Glauber dynamics of the hard-core gas on the triangular lattice with a site on every edge

Every site of the triangular lattice with a site on every edge (each corner site has 6 neighbours; each edge site has 2 neighbours) has a particle (●) or none (○). A configuration's weight has a factor 0 per bond with both ends occupied and 1/5 per particle on edge sites. At rate 1 each site is redrawn given the rest. Bound the generator's least nonzero decay rate Δ, for all large periodic systems whose sides are multiples of 6 cells.

All bounds and ranges are rounded outwards (lower limits down, upper ones up). The percentage width comes from the printed bounds.

Dobrushin's bound. A one-site difference between two coupled copies heals at rate 1. It spreads to a neighbour no faster than its influence, the total variation by which it changes that neighbour's law. So Δ ≥ 1 − Σ influence. Throughout, outside neighbours are treated as independent, even if shared or adjacent, which only adds cases. A site's law, as one neighbour (the partner) changes, with one row for each value of its odds:
other neighbours | odds ●:○ without the partner | P(●) if the partner is ●, ○ | influence
corner site:
●●●●● | 0:1 | 0, 0 | 0
○○○○○ | 1:1 | 0, 1/2 | 1/2
edge site:
● | 0:1 | 0, 0 | 0
○ | 1:5 | 0, 1/6 | 1/6
Here 1 − max(6·1/6, 2·1/2) is 0, so it fails.

Pairs. Minus the generator is a sum H of projectors hₓ = 1 − (conditional average over site x), which commute unless adjacent, so H² ≥ H + Σ{h,h′} over bonds. Also {h,h′} ≥ −c(th + h′/t) for any t > 0, with c the two sites' maximal correlation given the rest. The largest distinct values:
their odds without each other | joint weights | c²
1:1, 1:5 | [[0,5], [1,5]] | 5²/(5·6·1·10) = 1/12
So c ≤ 0.2887. Then weighting corner and edge sites 7:4 multiplies each term by the neighbour's weight over the site's, and 1 − max((24/7)·0.2887, (7/2)·0.2887) is about −0.010, so it fails.

Clusters. A semidefinite program shares the products in H² among the bonds and the connected sets of k sites, so that each set's Σb{h,h′} + Σah is ≥ 0 for every boundary. Then Δ ≥ 1 − Σa, summed over the sets that contain a site.
k | shapes | boundary cases | Δ ≥ (each a constant) | Δ ≥ (each a depends on the neighbours) | unknowns in the latter | seconds
2 | 1 | 3 | none | none | 2 | 0.01
3 | 2 | 11 | 0.254 | 0.254 | 10 | 0.01
4 | 2 | 18 | 0.269 | 0.269 | 16 | 0.04
5 | 4 | 40 | 0.285 | 0.285 | 35 | 0.1
Without the positive products of non-neighbours, k = 5 gives 0.0774.

Upper bound. Δ ≤ ⟨H²⟩/⟨H⟩ for any test function. Take Σεₓuₓ, with u = 1, 0 on ●, ○ and ε alternating in sign. With dₓ = hₓuₓ, the ratio is 1 + 2Σ_bonds Re(ε*ε′)⟨dd′⟩/Σ_sites |ε|²⟨d²⟩. Each average lies between its extremes over all boundary conditions of a surrounding patch:
patch | ⟨d²⟩ corner | ⟨d²⟩ edge | ⟨dd′⟩ | Δ ≤
8 sites (0.02 s) | 0.125 to 0.239 | 0.039 to 0.105 | 0.0111 to 0.0379 | 0.760
10 sites (0.02 s) | 0.125 to 0.215 | 0.039 to 0.105 | 0.0111 to 0.0379 | 0.749
14 sites (0.03 s) | 0.125 to 0.18 | 0.0435 to 0.077 | 0.012 to 0.0257 | 0.650
20 sites (0.6 s) | 0.125 to 0.174 | 0.0574 to 0.077 | 0.013 to 0.0196 | 0.615
Per cell, the last is 1 + (−12·0.013)/(0.174 + 3·0.077). So 0.285 ≤ Δ ≤ 0.615, a width of 54% of the upper bound.